Building a superpotential for a sum of inverse powers, one function at a time

In the continuum in three dimensions, H = −∇² + V(r) (ħ = 1, mass ½), with V(r) = −6/r + 0.5/r³. Bound the lowest level E with ℓ = 0 and with ℓ = 1 by factorizing H. Errors are relative to the binding energy.

Bounds are rounded outwards (lower ones down, upper ones up). Errors come from the printed numbers, unless stated otherwise.

For ℓ = 0 and any φ(r), let A = d/dr − 1/r + φ. On reduced radial functions H = A†A + L, where L = V + φ′ + 2φ/r − φ², so E ≥ inf L (Barta), as A†A ≥ 0. If the solution of Au = 0 has a finite norm and energy, it gives the upper bound ⟨L⟩. Maximizing inf L is a convex problem. Of 28 candidate terms, each step adds the one that does best and can be rounded and proved in interval arithmetic, with near ties going to the shorter formula. A few of the others, picked by rank, are compared with it, using unrounded and uncertified optima. The tables give each step's bounds, L at a few radii, and the time to round and prove the lower bound. Errors are measured from the middle of the node count's interval.

1. Alone, r/√(1 + r²) leaves an error of 21%. Using r e^(−0.5r) instead would make it about the same, and using r/(4 + r²) instead would make it about the same. With φ = 1.95r/√(1 + r²), L = 0.5/r³ − 6/r + 5.85/√(1 + r²) − 3.8025r²/(1 + r²) − 1.95r²/(1 + r²)^(3/2) ≥ −4.13, tightest at r ≈ 0.63 and 3.1.
2. Adding 1/r^(3/2) removes 30% of the error. That gain would be 44% as large with r e^(−4r²), 17% with r/(1 + r²) and 1.4% with 1/(0.5 + r). With φ = 1.92r/√(1 + r²) − 0.2/r^(3/2), L = 0.46/r³ − 0.1/r^(5/2) − 6/r + 0.768/(√r √(1 + r²)) + 5.76/√(1 + r²) − 3.6864r²/(1 + r²) − 1.92r²/(1 + r²)^(3/2) ≥ −3.92, tightest at r ≈ 0.54 and 4.1. Here u = r exp(−0.4/√r − 1.92√(1 + r²)).
3. Adding a constant removes 97% of the error. That gain would be 94% as large with 1/(0.5 + r), 89% with e^(−r) and 65% with r e^(−r²). With φ = 0.28r/√(1 + r²) − 0.644/r^(3/2) + 1.439, L = 0.085264/r³ − 0.322/r^(5/2) + 1.853432/r^(3/2) − 3.122/r − 2.070721 + 0.36064/(√r √(1 + r²)) + 0.84/√(1 + r²) − 0.80584r/√(1 + r²) − 0.0784r²/(1 + r²) − 0.28r²/(1 + r²)^(3/2) ≥ −3.441, tightest at r ≈ 1.3.
4. Adding e^(−0.5r) removes 97% of the error. That gain would be 99% as large with r/(25 + r²). With φ = 0.114r/√(1 + r²) − 0.65214/r^(3/2) + 1.6721 − 0.17897e^(−0.5r), φ′ = 0.114/(1 + r²)^(3/2) + 0.97821/r^(5/2) + 0.089485e^(−0.5r) and L ≥ −3.42732, tightest at r ≈ 1.4.

A validated node count gives −3.42686277 < E < −3.42686275.
step | lower | error | upper | error | L(0.3) | L(0.71) | L(1.2) | L(1.8) | L(3) | time
1 | −4.13 | 21% | ∞ | – | 3.65 | −4.09 | −3.95 | −4.04 | −4.11 | 20 ms
2 | −3.92 | 14% | −3.07 | 10% | 1.41 | −3.72 | −3.56 | −3.73 | −3.89 | 40 ms
3 | −3.441 | 0.41% | −3.42674 | 0.0036% | −3.397 | −3.425 | −3.440 | −3.427 | −3.355 | 60 ms
4 | −3.42732 | 0.013% | −3.4268601 | 0.000078% | −3.42680 | −3.42731 | −3.42730 | −3.42730 | −3.42623 | 0.2 s

Refitting without one term multiplies the final unrounded error by 33 (r/√(1 + r²)), 1100 (1/r^(3/2)), 200 (a constant) and 29 (e^(−0.5r)). At step 4 the dual optimum (uncertified), the lowest-energy distribution that these terms can't rule out, puts probabilities 0.0196, 0.4409 and 0.5395 at r ≈ 0.2794, 0.7538 and 1.706. Its ⟨r⟩ ≈ 1.26 and ⟨V⟩ ≈ −4.81 compare with the true 1.27 and −4.82.

For ℓ = 1, L = V + φ′ + 4φ/r − φ².

1. Alone, r/√(0.25 + r²) leaves an error of 4.3%. Using a constant instead would make it 2.0 times as large, and using r e^(−0.5r) instead would make it 2.2 times as large. With φ = 1.34r/√(0.25 + r²), L = 0.5/r³ − 6/r + 6.7/√(0.25 + r²) − 1.7956r²/(0.25 + r²) − 1.34r²/(0.25 + r²)^(3/2) ≥ −1.996, tightest at r ≈ 1.7. Here u = r² exp(−1.34√(0.25 + r²)).
2. Adding 1/r^(3/2) removes 86% of the error. That gain would be 92% as large with 1/r. With φ = 1.354r/√(0.25 + r²) − 0.153/r^(3/2), L = 0.476591/r³ − 0.3825/r^(5/2) − 6/r + 0.414324/(√r √(0.25 + r²)) + 6.77/√(0.25 + r²) − 1.833316r²/(0.25 + r²) − 1.354r²/(0.25 + r²)^(3/2) ≥ −1.926, tightest at r ≈ 0.68 and 2.0. Here u = r² exp(−0.306/√r − 1.354√(0.25 + r²)).
3. Adding e^(−2r) removes 57% of the error. That gain would be 89% as large with a constant. With φ = 1.37r/√(0.25 + r²) − 0.22/r^(3/2) + 0.33e^(−2r), L = 0.4516/r³ − 0.55/r^(5/2) − 6/r + 0.6028/(√r √(0.25 + r²)) + 6.85/√(0.25 + r²) − 1.8769r²/(0.25 + r²) − 1.37r²/(0.25 + r²)^(3/2) + 0.1452e^(−2r)/r^(3/2) + 1.32e^(−2r)/r − 0.66e^(−2r) − 0.9042r e^(−2r)/√(0.25 + r²) − 0.1089e^(−4r) ≥ −1.9195, tightest at r ≈ 0.63, 1.4 and 3.6.

A validated node count gives −1.914535 < E < −1.914534.
step | lower | error | upper | error | L(0.5) | L(1.2) | L(1.9) | L(2.9) | L(5) | time
1 | −1.996 | 4.3% | −1.889 | 1.3% | −0.370 | −1.965 | −1.992 | −1.958 | −1.905 | 20 ms
2 | −1.926 | 0.60% | −1.9130 | 0.080% | −1.822 | −1.918 | −1.926 | −1.920 | −1.901 | 50 ms
3 | −1.9195 | 0.26% | −1.91391 | 0.033% | −1.8832 | −1.9187 | −1.9185 | −1.9189 | −1.9177 | 90 ms

At step 3 the dual optimum (uncertified), the lowest-energy distribution that these terms can't rule out, puts probabilities 0.064, 0.584 and 0.352 at r ≈ 0.629, 1.46 and 3.50. Its ⟨r⟩ ≈ 2.12 and ⟨V⟩ ≈ −3.39 compare with the true 2.01 and −3.38.

These factorizations alone put the excitation energy between 1.5073 and 1.5135.